Barta's bound for the Heisenberg model on a polyhedron of 12 quadrilaterals and 1 hexagon

For 16 spins 1/2, H = Σ Sᵢ·Sⱼ over 27 bonds: the path 1–2–…–15, 1–6, 1–12, 2–11, 3–10, 4–9, 5–8, 7–12, 8–15, 8–16, 10–13, 10–16, 12–15, 14–16. Bound the lowest energy E with total Sᶻ = 1, and the step from E to the lowest energy with Sᶻ = 2.

Bounds are rounded outwards (lower ones down, upper ones up) unless marked “about”. Errors and the step's range come from the printed bounds.

Rotating the sublattice {2,4,6,8,10,12,14} by π about z (Marshall) makes every exchange element −1/2, so E ≥ min Hψ/ψ for any ψ > 0 on the 11,440 configurations with 7 spins down. By Lieb–Mattis the ground state has spin (9 − 7)/2 = 1, so E is its energy. If a counts antiparallel bonds, ψ = 1 has Hψ/ψ = 6.75 − a. As a is at most 27 and averages 27×2×7×9/(16×15) = 567/40, −20.25 ≤ E ≤ −7.425.

Take ψ = tᵃ with t = 1.28. Exchanging an antiparallel bond's spins adds −½t^(the change in a) to the diagonal energy. The worst configuration at each a:
a | configurations | down spins of the worst | Hψ/ψ
27 | 1 | {2,4,6,8,10,12,14} | −6.75 − ½(12t⁻⁴ + 15t⁻⁶) ≥ −10.691
23 | 12 | {2,4,7,8,10,12,14} | −4.75 − ½(t⁴ + 4t⁻² + 13t⁻⁴ + 5t⁻⁶) ≥ −10.303
21 | 104 | {2,4,6,8,10,13,15} | −3.75 − ½(2t² + 2 + 8t⁻² + 9t⁻⁴) ≥ −10.507
19 | 474 | {2,4,6,8,11,13,14} | −2.75 − ½(4t² + 4 + 4t⁻² + 6t⁻⁴ + t⁻⁶) ≥ −10.479
17 | 1773 | {2,6,8,9,10,13,15} | −1.75 − ½(t⁴ + 2t² + 8 + 6t⁻²) ≥ −10.562
15 | 3587 | {2,5,6,9,10,13,14} | −0.75 − ½(t⁶ + 4t² + 7 + 3t⁻²) ≥ −10.642
13 | 3567 | {5,7,9…13} | 0.25 − ½(6t⁴ + 4 + 3t⁻²) ≥ −10.719
11 | 1554 | {3,6,7,10,11,12,13} | 1.25 − ½(t⁶ + 4t⁴ + 4t² + 2) ≥ −10.595
9 | 341 | {1…6,14} | 2.25 − ½(3t⁶ + 3t⁴ + 3) ≥ −9.874
7 | 27 | {1,6,7,12,13,14,15} | 3.25 − ½(2t⁶ + 5t⁴) ≥ −7.859
So E ≥ −10.719. Raising t worsens the row a = 13, and lowering it a = 27. Numerically, those values of a hold 2.5% and 20% of the true state's weight.

For comparison, H is the sum of the stars of 3 and 5 bonds around {2,4,6,8,10,12,14}, with the minima −(3 + 2)/4 and −(5 + 2)/4, so E ≥ −4×1.25 − 3×1.75 = −10.25.

The eigenvector certifies −9.61990 ≤ E ≤ −9.61989. Barta's and Rayleigh's bounds, each optimized, with parameters counted after symmetry and errors relative to that upper end:
  tᵃ (1 parameter): −10.702 (11%) and −9.218 (4.2%)
  a factor per bond and site (11 parameters): −10.333 (7.4%) and −9.367 (2.6%)
  + pairs at distance 2 (22 parameters, 0.1 s): −10.242 (6.5%) and −9.469 (1.6%)
  + all pairs (29 parameters, 0.5 s): −10.070 (4.7%) and −9.496 (1.3%)
Rayleigh's best t is about 1.354, and at its unrounded value Barta's bound is about −13.5.

With 6 spins down, such functions give [−9.163, −8.59]. So by them alone the step lies between −9.163 + 9.496 = 0.333 and −8.59 + 10.07 = 1.48. That sector's eigenvector certifies [−8.64789, −8.64788], and the two eigenvectors narrow the difference to [0.972, 0.97202].